The 0–0 Franck–Condon factor for ²⁸Si¹²C → ²⁸Si¹²C⁺

In the photoionization of ²⁸Si¹²C, each electronic state has a vibrational Hamiltonian H = −B d²/dρ² + V on ρ = r/rₑ > 0, where r is the bond length and z = 1 − 1/ρ. In cm⁻¹, for the reduced mass 8.3979 u, without rotation or electron spin:

²⁸Si¹²C (³Π): rₑ = 1.713 Å, B = 0.6841, V = 356900z² − 342000z³ − 882000z⁴ − 1422000z⁵ + 13000000z⁶, fitted to B3LYP/def2-TZVPP energies from 1.49 to 2.08 Å.
²⁸Si¹²C⁺ (⁴Σ⁻): rₑ = 1.824 Å, B = 0.6034, V = 276100z² − 275000z³ − 308000z⁴ − 284000z⁵ + 5100000z⁶, fitted to B3LYP/def2-TZVPP energies from 1.58 to 2.24 Å.

Outside those ranges each V is only made to keep a single well. These rounded numbers define the problem. Use energy bounds to enclose q, the squared overlap in r of the two exact ground states. All claims are about this model, not about experiment.

Bounds, including any figure marked "at least", are rounded outwards (lower ones down, upper ones up), with Eckart's ε − L and α rounded up, and β − L down. Percentages, ratios and ⟨V⟩ (as ε less the kinetic energy) come from the printed numbers, but ε − L for several functions does not.

If a trial state has energy ε, and L ≤ E₀ and ε < β ≤ E₁, then Eckart's inequality limits its angle α from the ground state: sin²α ≤ (ε − L)/(β − L), in radians. A better L is Temple's, ε − σ²/(β − ε), where σ² is the energy variance. Kratzer's potential D(z − η)² supplies a first L, and β, through its levels D(1 − η)²(1 − g/n²), with g = D/B and n = v + ½ + √(g + ¼).

For ²⁸Si¹²C, V ≥ 241300(z − 0.0004)² − 0.12 (g = 352730) gives L = 405.5, and V ≥ 242000(z − 0.001)² − 1 gives β = 1212.7. The state ρ^718.73 exp(−717ρ) has kinetic energy 0.6841·717²/1436.46 = 244.830 and ⟨V⟩ ≈ 247.051, so ε ≤ 491.881. Then sin²α ≤ 86.4/807.2, and α ≤ 0.334. Its energy variance is 248.2, so Temple's bound is L = 491.535, which gives sin²α ≤ 0.346/721.1 and α ≤ 0.0220. On a grid, uncertified, α = 0.0055.

For ²⁸Si¹²C⁺, V ≥ 199900(z − 0.0003)² − 0.07 (g = 331290) gives L = 346.7, and V ≥ 200000(z − 0.001)² − 1 gives β = 1035.1. The state ρ^674.75 exp(−673ρ) has kinetic energy 0.6034·673²/1348.5 = 202.668 and ⟨V⟩ ≈ 204.081, so ε ≤ 406.749. Then sin²α ≤ 60.1/688.4, and α ≤ 0.300. Its energy variance is 187.0, so Temple's bound is L = 406.451, which gives sin²α ≤ 0.298/628.6 and α ≤ 0.0218. On a grid, uncertified, α = 0.0057.

In r the trial states decay as exp(−418.56392r) and exp(−368.96930r), and peak at 1.7171 and 1.8287 Å. With I(n, k) = Γ(n)/kⁿ their overlap is

I(1394.48, 787.53322)/√(I(1438.46, 837.12784)·I(1350.5, 737.9386)) ≈ 0.50096 ≈ cos 1.04608.

Angles between states obey the triangle inequality, so with Temple's bounds the exact states are 1.04608 ± 0.0438 apart, and 0.213 ≤ q ≤ 0.290. The table's later rows mix in neighbouring powers of ρ, equally on both sides, and θ is the angle between the two trial states.

functions | L from | ε − L of ²⁸Si¹²C | α of ²⁸Si¹²C | ε − L of ²⁸Si¹²C⁺ | α of ²⁸Si¹²C⁺ | θ | q | width/0.251678 | time
1 | Kratzer | 86.4 | 0.334 | 60.1 | 0.300 | 1.0461 | [0.00, 0.84] | 334% | –
1 | Temple | 0.346 | 0.0220 | 0.298 | 0.0218 | 1.04608 | [0.213, 0.290] | 31% | 6 ms
3 | Temple | 0.343 | 0.0219 | 0.297 | 0.0218 | 1.04626 | [0.213, 0.290] | 31% | 9 ms
5 | Temple | 0.000230 | 0.000565 | 0.000135 | 0.000464 | 1.045302 | [0.2507, 0.2526] | 0.75% | 10 ms
7 | Temple | 2.32×10⁻⁵ | 0.000180 | 7.57×10⁻⁶ | 0.000110 | 1.0452825 | [0.25140, 0.25192] | 0.21% | 20 ms
9 | Temple | 6.26×10⁻⁸ | 9.32×10⁻⁶ | 5.01×10⁻⁸ | 8.93×10⁻⁶ | 1.04528094 | [0.251645, 0.251678] | 0.013% | 30 ms

Three functions gain almost nothing over one. From 1 to 9 functions the sum of Temple's two gaps shrinks 5700000-fold, but that of the angles, which go as their square roots, only 2400-fold. In the last row ²⁸Si¹²C contributes 51% of the total. Harmonic states exp(−a(r − rₑ)²/2), with a₁ = 246.149 and a₂ = 203.320 Å⁻² and centres 0.111 Å apart, would give q = [2√(a₁a₂)/(a₁ + a₂)]·exp(−0.111²a₁a₂/(a₁ + a₂)) ≈ 0.252468, too high by at least 0.00079. In the Franck–Condon approximation, at least 74.8% of the transitions leave ²⁸Si¹²C⁺ vibrationally excited. The nine functions put the zero-point energies in [491.79468, 491.79469] and [406.67173, 406.67174], so it changes by an amount in [−85.12296, −85.12294] cm⁻¹.

Gaps and ratios use the printed bounds unless stated. Intermediate decimals and uncertified values are each rounded from full precision.